H₂⁺ at a bond length of 15 in a trap, lowest πu state: a lower bound from the local energy, built term by term

An electron moves around two fixed nuclei on the z axis: A, of charge 1, at z = −7.5, and B, of charge 1, at z = 7.5. Its distances are a from A, b from B and r from the origin. A harmonic trap of frequency 0.08 is centred on the origin. E is the lowest level with angular momentum 1 about the z axis. In atomic units, without the constant Coulomb energy between A and B,
  H = −∇²/2 + V, with V = −1/a − 1/b + 2r²/625.
A large variational calculation gives E ≈ −0.047830 (computed). The task is to prove a lower bound without a basis set.

Use the prolate spheroidal coordinates λ = (a + b)/15 and μ = (a − b)/15, and let p = λ² − μ², so that λ ≥ 1, −1 ≤ μ ≤ 1 and V = 9(−1 + λ² + μ²)/50 − 4λ/(15p). The lowest state is unique and has no nodes beyond those that its symmetry forces, so it is χ times a function of λ and μ that is even in μ, where χ = x + iy. As ∇²χ = 0, ∇²(χf) = χΔf, where Δf = ∇²f + 2∇χ·∇f/χ. Then
  |∇λ|² = 4(λ² − 1)/(225p), |∇μ|² = 4(1 − μ²)/(225p), ∇λ·∇μ = 0, Δλ = 16λ/(225p), Δμ = −16μ/(225p).

The local energy of φ = χ exp(−S) is
  W = Hφ/φ = V + ΔS/2 − |∇S|²/2.
For any state ψ of this form, integration by parts gives ⟨ψ|H − W|ψ⟩ = ∫|∇ψ − ψ∇φ/φ|²/2 ≥ 0, so E ≥ inf W (Barta's inequality). Here S must be finite inside the region. It may have cusps, but no kink across a surface, which would add a delta function to W. W is concave in the coefficients of S, so optimizing them is a convex problem with one constraint for each configuration, and only a few constraints are active. Adding a multiple of f to S changes W at the rate Δf/2 − ∇S·∇f. It can raise the best bound by at most its coefficient times the sum of these rates, weighted by the active constraints' Lagrange multipliers. Limits are for ε → 0⁺. Where W diverges, the constraint is that its leading coefficient is not negative, and the rates are those of that coefficient. The rates use the printed coefficients. Multipliers and optimized values are only computed. The multipliers add up to 1, apart from those where W diverges, and negligible ones are left out. “Proved” means that W ≥ the bound, with its denominators cleared, was verified rigorously for all configurations by Bernstein subdivision. Proved bounds are rounded down, and the gaps and their percentages come from the bounds and E as printed.

Start with S = αλ, for which
  W = −2α²(λ² − 1)/(225p) + 9(−1 + λ² + μ²)/50 + 4(2α − 15)λ/(225p).
With α = 8, E ≥ −0.27 is proved, which leaves a gap of 0.22 to the computed E.
At the optimum, the active constraint is:
  (1) λ = 1.134, μ = 1 (on the axis, 1.0 from B): multiplier 1
Constraint (1) lies on μ = 1, where
  W = −2α²/225 + 9λ²/50 + 4(2α − 15)λ/(225(λ² − 1)).

Each new term comes from a scan of simple ones, with constants sized from the variational wave function. Every candidate in turn is added, with all the coefficients roughly optimized, and one is picked by how much of the gap it closes, with a penalty for a long Δf. The other candidates shown are sampled afterwards, favouring those that gain, but leaving out any that beat it or nearly tie. Pairs of the candidates shown are tried too, though some may be skipped. A pair is kept only if it looks clearly better than those tried that include the term picked and have no tiny coefficient. The search also tries dropping a term that it added earlier, or changing any constant in it. These tries are reported only when they are adopted.

Round 1. About 40 candidates are tried for a term βf, including these:
  f = ln(0.5 + μ²), Δf = (8(1 − 5μ²)/(0.5 + μ²) + 16(μ⁴ − μ²)/(0.5 + μ²)²)/(225p).
  f = μ⁶, Δf = 8(5μ⁴ − 9μ⁶)/(75p).
  f = μ²/(0.5 + μ²), Δf = (8(1 − 5μ²)/(0.5 + μ²) + 8(9μ⁴ − 5μ²)/(0.5 + μ²)² + 32(μ⁴ − μ⁶)/(0.5 + μ²)³)/(225p).
  f = μ²/λ², Δf = 8(1/λ² − 3μ²/λ⁴ − 6μ²/λ²)/(225p).
  f = 1/λ², Δf = −8(3/λ⁴ + 1/λ²)/(225p).
  f = ln(λ² + μ²), Δf = 8(2 + 3λ² + 3μ²)/(225(λ² + μ²)²).
One more from the sample is left out, because its weighted sum of rates is unreliable.
With all the coefficients optimized again:
  f | rate at (1) | best β | bound
  ln(0.5 + μ²) | −0.17 | −1.1 | −0.095
  μ⁶ | −0.75 | −0.96 | −0.065
  μ²/(0.5 + μ²) | −0.055 | −2.6 | −0.134
  μ²/λ² | −0.16 | −1.6 | −0.102
  1/λ² | 0.034 | 0.68 | −0.247
  ln(λ² + μ²) | −0.11 | −1.8 | −0.110
Keep μ⁶, so that S = αλ + βμ⁶.
With β = −1 and α = 6.4, E ≥ −0.0652 is proved, which leaves a gap of 0.017.
At the optimum, the active constraint is:
  (1) λ = 1.17, μ = 0 (in the midplane): multiplier 1
Constraint (1) lies on μ = 0, where
  W = −2α²(λ² − 1)/(225λ²) + 4(2α − 15)/(225λ) + 9(λ² − 1)/50.

Round 2. About 40 candidates are tried for a term γf, including these:
  f = λ², Δf = 8(5λ² − 1)/(225p).
  f = 1/(0.5 + λ + μ) + 1/(0.5 + λ − μ), Δf = (16(μ − λ)/(0.5 + λ + μ)² + 8(λ² − μ²)/(0.5 + λ + μ)³ − 16(λ + μ)/(0.5 + λ − μ)² + 8(λ² − μ²)/(0.5 + λ − μ)³)/(225p).
  f = μ⁴/λ, Δf = 8(6μ²/λ − μ⁴/λ³ − 15μ⁴/λ)/(225p).
  f = 1/λ².
  f = ln(1.3 − μ²), Δf = (8(5μ² − 1)/(1.3 − μ²) + 16(μ⁴ − μ²)/(1.3 − μ²)²)/(225p).
  f = λ/(3 + λ), Δf = (16λ/(3 + λ) + 8(1 − 3λ²)/(3 + λ)² + 8(λ³ − λ)/(3 + λ)³)/(225p).
  f = 1/(4 + μ) + 1/(4 − μ), Δf = (16μ/(4 + μ)² + 8(1 − μ²)/(4 + μ)³ − 16μ/(4 − μ)² + 8(1 − μ²)/(4 − μ)³)/(225p).
The rates are left out, because not all their weighted sums are reliable.
With all the coefficients optimized again:
  f | best γ | bound
  λ² | 2.0 | −0.0558
  1/(0.5 + λ + μ) + 1/(0.5 + λ − μ) | 0.43 | −0.0623
  μ⁴/λ | no gain (meaning under about 1% of what is left to gain)
  1/λ² | 0.90 | −0.0588
  ln(1.3 − μ²) | −0.18 | −0.0634
  λ/(3 + λ) | −45 | −0.0565
  1/(4 + μ) + 1/(4 − μ) | 4.4 | −0.0634
Keep λ², so that S = αλ + βμ⁶ + γλ².
With γ = 2, β = −0.7 and α = 1.93, E ≥ −0.056 is proved, which leaves a gap of 0.0082.
At the optimum, the active constraints are:
  (1) λ = 1.234, μ = 0 (in the midplane): multiplier 0.73
  (2) λ = 1, μ = 0 (between A and B, in the midplane): W = 8α/225 + 16γ/225 − 4/15, multiplier 0.27

Round 3. About 35 candidates are tried for a term δf, including these:
  f = ln(λ² + μ²).
  f = μ⁴, Δf = 16(3μ² − 7μ⁴)/(225p).
  f = μ²/(0.5 + μ²).
  f = μ²/λ².
With all the coefficients optimized again:
  f | rates at (1), (2) | weighted sum | best δ | bound
  ln(λ² + μ²) | −0.018, 0.089 | 0.011 | 0.20 | −0.0538
  μ⁴ | 0, 0 | 0 | no gain
  μ²/(0.5 + μ²) | 0.023, 0.036 | 0.027 | 0.31 | −0.0491
  μ²/λ² | 0.0077, 0.018 | 0.010 | 0.13 | −0.0544
Keep μ²/(0.5 + μ²), so that S = αλ + βμ⁶ + γλ² + δμ²/(0.5 + μ²).
With δ = 0.3, γ = 2, β = −0.4 and α = 1.867, E ≥ −0.04915 is proved, which leaves a gap of 0.0013.
At the optimum, the active constraints are:
  (1) λ = 1.236, μ = 0.27 (7.2 from B): multiplier 0.75
  (2) λ = 1, μ = 0.27 (between A and B, 5.5 from B): multiplier 0.23
  (3) λ = 1, μ = 0.83 (between A and B, 1.3 from B): multiplier 0.02
Constraint (2) lies on λ = 1, where
  W = 9μ²/50 + 4βμ⁴/15 + 4(2α + 4γ − 15)/(225(1 − μ²)) − 16βμ⁶/(75(1 − μ²)) − 16δμ²/(225(1 − μ²)(0.5 + μ²)) + 16δμ⁴/(225(1 − μ²)(0.5 + μ²)²) + 4δ/(225(0.5 + μ²)) − 4δμ²/(45(0.5 + μ²)²) + 16δμ⁴/(225(0.5 + μ²)³) − 2(6βμ⁵ + 2δμ/(0.5 + μ²) − 2δμ³/(0.5 + μ²)²)²/225.

Round 4. About 30 candidates are tried for a term ηf, including these:
  f = 1/λ².
  f = ln(1.3 + μ) + ln(1.3 − μ), Δf = (−16μ/(1.3 + μ) − 4(1 − μ²)/(1.3 + μ)² + 16μ/(1.3 − μ) − 4(1 − μ²)/(1.3 − μ)²)/(225p).
  f = 1/(1 + λ + μ) + 1/(1 + λ − μ), Δf = (16(μ − λ)/(1 + λ + μ)² + 8(λ² − μ²)/(1 + λ + μ)³ − 16(λ + μ)/(1 + λ − μ)² + 8(λ² − μ²)/(1 + λ − μ)³)/(225p).
  f = ln(1.3 − μ²).
  f = μ²/(0.2 + μ²), Δf = 8(1 − 20μ² − 5μ⁴)/(45(1 + 5μ²)³(λ² − μ²)).
One more from the sample is left out, because its weighted sum of rates is unreliable.
With all the coefficients optimized again:
  f | rates at (1), (2), (3) | weighted sum | best η | bound
  1/λ² | 0.023, −0.077, −0.23 | −0.0051 | −0.027 | −0.04905
  ln(1.3 + μ) + ln(1.3 − μ) | −0.0045, −0.0071, 0.092 | −0.0032 | −0.065 | −0.04896
  1/(1 + λ + μ) + 1/(1 + λ − μ) | 0.0083, −0.017, −0.14 | −0.00049 | no gain
  ln(1.3 − μ²) | −0.0062, −0.0097, 0.13 | −0.0043 | −0.055 | −0.04894
  μ²/(0.2 + μ²) | −0.016, −0.025, −0.044 | −0.019 | −0.031 | −0.04862
Keep μ²/(0.2 + μ²), so that S = αλ + βμ⁶ + γλ² + δμ²/(0.5 + μ²) + ημ²/(0.2 + μ²).
With η = −0.031, δ = 0.349, γ = 2, β = −0.46 and α = 1.862, E ≥ −0.04864 is proved, which leaves a gap of 0.00081.

In all, S = 1.862λ − 0.46μ⁶ + 2λ² + 0.349μ²/(0.5 + μ²) − 0.031μ²/(0.2 + μ²)
gives E ≥ −0.04864. The gap is 0.36% of the first one. Optimized, all the terms give −0.04862, and leaving out one that was added earlier would give:
  without μ⁶: −0.090
  without λ²: −0.0609
  without μ²/(0.5 + μ²): −0.0517